Local-energy lower bounds in the M = 0⁻ sector of charges −3, −1, +6 with masses 4, 1, 2 in a plane

Particles 1, 2 and 3 have charges −3, −1, +6 and masses 4, 1, 2, and move in a continuous plane, with 1/r potentials. With ħ = 1,
H = p₁²/8 + p₂²/2 + p₃²/4 − 18/r₁ − 6/r₂ + 3/r₁₂,
where r₁ and r₂ are measured from particle 3 and p₃ = −p₁ − p₂.
The M = 0⁻ sector has angular momentum 0 and odd parity under reflection. It has no s orbitals, so its continuum starts at E∞ = −96, the 2p energy of the pair (1, 3), whose reduced mass is 4/3. Bound the bottom E₁ of its spectrum from below without knowing any higher level, with gaps relative to the binding energy B = E∞ − E₁.

Bounds and the final range are rounded outwards (lower ends down, upper ends up). Gaps come from the printed numbers.

Barta's inequality. Every function of the sector is A times a function of r₁, r₂, r₁₂, with A = x₁y₂ − y₁x₂. Take φ = N exp(−S) with N = A, which needn't be normalizable. Writing ψ = φf gives ⟨H⟩ = ∫ |φ|² Σᵢ|∇ᵢf|²/(2mᵢ) + ⟨Hφ/φ⟩, so E₁ is at least the infimum of the local energy Hφ/φ = V + Σᵢ(ΔᵢS − |∇ᵢS|² + 2∇ᵢS·∇ᵢN/N)/(2mᵢ), as the kinetic energy annihilates N. The poles of the potential V cancel if S's slope in each distance is exactly that pair's reduced mass times its attraction, divided by ½ (in a plane) plus the order of N's zero where that pair meets, here (4/3) × 18/1.5, (2/3) × 6/1.5 and −0.8 × 3/1.5. That gives S₀ = 16r₁ + (8/3)r₂ − 1.6r₁₂ and, with θᵢ the angle at particle i,
Hφ/φ = −1544/15 + 6.4 cos θ₁ + (64/15) cos θ₂ − (64/3) cos θ₃.
This is least on a straight line, since a stationary triangle would need all three cosines' coefficients to share a strict sign. With particle 1, 2 or 3 in the middle it is −126.4, −1832/15 or −1064/15, so E₁ ≥ −126.4. Dropping the repulsion and p₃² gives −296, which is worse. From above, 111 Hylleraas terms give E₁ ≤ −97.69539, which sets the scale B ≈ 1.695.

Cubic corrections. Take S = S₀ + P/(ℓ² + r₁² + r₂²) with ℓ = 0.2, where the cubic P leaves those slopes unchanged wherever two particles meet. Hφ/φ is concave in P, so the best P solves a convex problem. Its terms were dropped one at a time, always the one least missed on a sample of triangles. The table admits them in the reverse order, and gives the best bound so far:
term added | E₁ ≥ | gap/B
r₁₂² | −126.4 | 17
r₂(r₁² − r₁₂²) | −122.2 | 14
r₁³ | −112.2 | 8.6
[r₁r₂(r₁ + r₂ − r₁₂) + r₁₂(r₁² + r₂²)/2] | −107.41 | 5.7
r₁(r₂² − r₁₂²) | −105.9 | 4.8
r₂³ | −105.47 | 4.6
r₁₂³ | −101.44 | 2.2
r₁² | −100.48 | 1.6
r₂² | −99.54 | 1.1
r₁₂(r₁² − r₂²) | −99.49 | 1.1
With all the terms, ℓ = 0.5 gives −101.79, ℓ = 1 gives −106.37 and ℓ = 3 gives −116.6.

Certificates. Clearing denominators turns Hφ/φ − E into a polynomial of degree 11, and its Bernstein coefficients are checked to be nonnegative on boxes of size and shape that cover all triangles, however large. With P's coefficients rounded, which can cost a little,
P = 0.37r₁₂² − r₁³ − 0.9r₂(r₁² − r₁₂²) proves E₁ ≥ −112.7;
P = 0.25r₁₂² − 3.4r₁³ − 1.2r₂(r₁² − r₁₂²) + 0.7[r₁r₂(r₁ + r₂ − r₁₂) + r₁₂(r₁² + r₂²)/2] proves E₁ ≥ −107.54;
P = 0.465r₁² + 0.157r₂² + 0.0907r₁₂² − 3.69r₁³ − 1.21r₂³ − 0.702r₁₂³ − 1.4r₁(r₂² − r₁₂²) − 2.06r₂(r₁² − r₁₂²) + 2.17[r₁r₂(r₁ + r₂ − r₁₂) + r₁₂(r₁² + r₂²)/2] proves E₁ ≥ −99.55. On a few triangles, the local energy of S₀ compares as follows with that for the last P, whose three parts use the unrounded slopes:
r₁, r₂, r₁₂ | Hφ/φ for S₀ | S's three slopes | V | terms linear in S | quadratic term | Hφ/φ
0.07, 0.14, 0.07 | −126.4 | 16.2, 2.51, −0.642 | −257.1 | 284.3 | −125.2 | −98.0
0.07, 0.14, 0.14 | −102.9 | 16.2, 2.77, −0.0864 | −278.5714 | 299.5047 | −109.3655 | −88.4322
0.07, 0.14, 0.21 | −70.9 | 16.3, 3.21, 0.149 | −285.7 | 311.7 | −82.4 | −56.4
0.07, 0.35, 0.42 | −70.9 | 16.0, 1.61, 1.25 | −267.1 | 268.9 | −93.3 | −91.5
0.14, 0.07, 0.07 | −122.1 | 14.9, 2.91, −0.742 | −171.43 | 191.54 | −110.65 | −90.54
0.21, 0.28, 0.35 | −95.7 | 14.2, 2.32, 0.987 | −98.6 | 91.3 | −83.9 | −91.2
0.28, 0.35, 0.07 | −126.4 | 14.3, 2.53, −0.921 | −38.6 | 50.5 | −101.6 | −89.7
0.35, 0.14, 0.28 | −112.2 | 12.4, 3.43, 0.429 | −83.57 | 99.24 | −81.00 | −65.33

What holds the cubic bound down at ℓ = 0.2. The dual optimum (uncertified) is a distribution over the triangles where Hφ/φ is least. Each row merges nearby triangles and shows the heaviest:
weight | r₁, r₂, r₁₂
41% | 0.110, 0.356, 0.349
29% | 0.133, 0.797, 0.896
15% | infinitely large, as ≈ 0 : 1.00 : 1.00 (flat)
8% | infinitely large, as 1.00 : 1.00 : ≈ 0 (flat)
3% | ≈ 0, 0.428, 0.428 (flat)
3% | 0.102, 0.102, ≈ 0 (flat)
1% | all others

Higher degrees. Take S = S₀ + P/(ℓ² + r₁² + r₂²)ⁿ, with P of degree 2n + 1 and ℓ from a coarse scan:
n | coefficients | ℓ | E₁ ≥ | gap/B | seconds
1 | 10 | 0.2 | −99.49 | 1.1 | 2
2 | 40 | 0.09 | −97.7693 | 0.044 | 20
3 | 98 | 0.2 | −97.70297 | 0.0045 | 90
So −97.70297 ≤ E₁ ≤ −97.69539. The binding energy lies between 1.69539 and 1.70297.